Bounds on the strength of the ¹A′ → ¹A″ line of HOO⁺

HOO⁺ lies in the yz plane, with z pointing from O to O′ and H on the +y side. It has O–H = 1.03 Å, O–O′ = 1.19 Å and ∠HOO′ = 112°. Ĥ is the Coulomb Hamiltonian of 12 electrons (4 more are frozen) in 9 orbitals: 3a′² 4a′² 5a′² 6a′² 1a″² 7a′² of Hartree–Fock (RHF) in cc-pVDZ, and the 3 virtual combinations closest to the STO-3G space. Its rounded integrals define a finite-basis problem, not the continuum one. Energies are in mEh, with totals counted from E(RHF) = −149.752 Eh. The Fock levels are 3a′ −2102 (51% on O), 4a′ −1549 (48% on O), 5a′ −1231 (47% on O), 6a′ −1147 (55% on O′), 1a″ −1063 (65% on O), 7a′ −909 (63% on O′), 2a″ −314 (65% on O′), 8a′ 49 (68% on H) and 9a′ 224. Percentages are uncertified weights of orbitals on atoms and, below, of vectors in excitations i → a of the RHF determinant (only the largest are listed). The active orbitals are then relaxed to minimize the mean energy of the two states below (CASSCF), and keep their names.

ψ₀ is the lowest of 1316 ¹A′ states and ψ₁ the lowest of 1204 ¹A″ states (in Cs), ω above it. Bound T = |⟨ψ₁|Σx|ψ₀⟩|, with the sum over electrons, in bohr, and this component's oscillator strength f = ⅔ωT² (ω in Eh), given sharp floors under the next level of each symmetry. The trial pairs φ₀, φ₁ start from the determinant with RHF's occupations and its best combination of single excitations (rank 0/1), and are improved by the Ritz method in their Krylov spaces. Bounds are rounded outwards. Widths are taken from the printed bounds; other table entries, intermediate steps and diagnostics use unrounded values.

As an exception, the bounds on f come from the printed ones on T and ω. The sines s₀ and s₁ and the margin e are rounded up, and the percentage after “at least” down.

ψ₁ is 87% 7a′ → 2a″. The second levels, rounded down and proved by untimed Cholesky factorizations, are β = −24 for ¹A′ (90% 7a′² → 2a″²) and 94 for ¹A″ (39% 6a′ → 2a″). Filling the highest eigenvalues of x in these orbitals, 0.65, 0.62, 0, 0, 0 and 0, with 12 electrons gives ‖Σx‖ ≤ 2.6.

A trial state with mean energy E and spread σ is within an angle tan θ ≤ σ/(β − E) of its target; call the resulting sines s₀ and s₁. Let t = |⟨φ₁|Σx|φ₀⟩|, and let Δ_j = √(‖Σx φ_j‖² − t²) be the size of whatever else the operator makes of φ_j. Splitting each ψ along and across its φ, Cauchy–Schwarz puts T within e = s₁Δ₀ + s₀Δ₁ + s₀s₁‖Σx‖ of t cos θ₀ cos θ₁.

At Krylov 16, tan θ₀ ≤ 6.197/(−24 + 158.594) and tan θ₁ ≤ 3.549/(94 + 111.338), so s₀ = 0.0460 and s₁ = 0.0173. There t = 0.05160, Δ₀ = 0.816 (81% 4a′ → 2a″ and 7.0% 5a′ → 2a″) and Δ₁ = 0.625 (76% 4a′ 7a′ → 2a″² and 4.9% 7a′ → 9a′). So e = 0.0173×0.816 + 0.0460×0.625 + 0.0460×0.0173×2.6 ≈ 0.0450, and T lies between 0.9988×0.05160 − e and 0.05160 + e, in [0.006, 0.097]. Temple's corrections σ²/(β − E) are 0.285 and 0.0614, which put ω in [47.19, 47.55] about E₁ − E₀ = 47.257.
trial pair | dimensions | ms | t | Δ₀ | Δ₁ | s₀ | s₁ | T | ω | f
rank 0/1 | 1/7 | 0.5 | 0.05156 | 0.854 | 0.631 | no bound, as E > β | – | – | – | –
Krylov 2 | 2/2 | 6 | 0.05217 | 0.826 | 0.631 | 0.924 | 0.773 | [0, 3.2] | [−215, 632] | ≤ 4.4
Krylov 4 | 4/4 | 12 | 0.05559 | 0.808 | 0.628 | 0.592 | 0.427 | [0, 1.5] | [4, 118] | [0, 0.18]
Krylov 6 | 6/6 | 18 | 0.05881 | 0.811 | 0.627 | 0.332 | 0.249 | [0, 0.69] | [34, 65] | [0, 0.021]
Krylov 8 | 8/8 | 24 | 0.05952 | 0.816 | 0.625 | 0.171 | 0.144 | [0, 0.35] | [43.1, 51.5] | [0, 0.0043]
Krylov 12 | 12/12 | 36 | 0.05666 | 0.817 | 0.625 | 0.0646 | 0.0472 | [0, 0.15] | [46.7, 47.9] | [0, 0.00072]
Krylov 16 | 16/16 | 49 | 0.05160 | 0.816 | 0.625 | 0.0460 | 0.0173 | [0.006, 0.097] | [47.19, 47.55] | [0, 0.00030]
Krylov 24 | 24/24 | 75 | 0.05123 | 0.817 | 0.625 | 0.00135 | 0.000954 | [0.0496, 0.0529] | [47.269, 47.270] | [0.000077, 0.000089]

At Krylov 24, 52% of e comes from the lower state's angle alone; the upper state is 205 below its β, and the lower one 135. T's interval, of first order in the errors, is 6.4% of its middle wide, while ω's, of second order, is 0.0021%. This space has no diffuse or outer correlating orbitals, so the real line can lie far from the model's. The starting pair gives f = 4.59×10⁻⁵, at least 40% too low.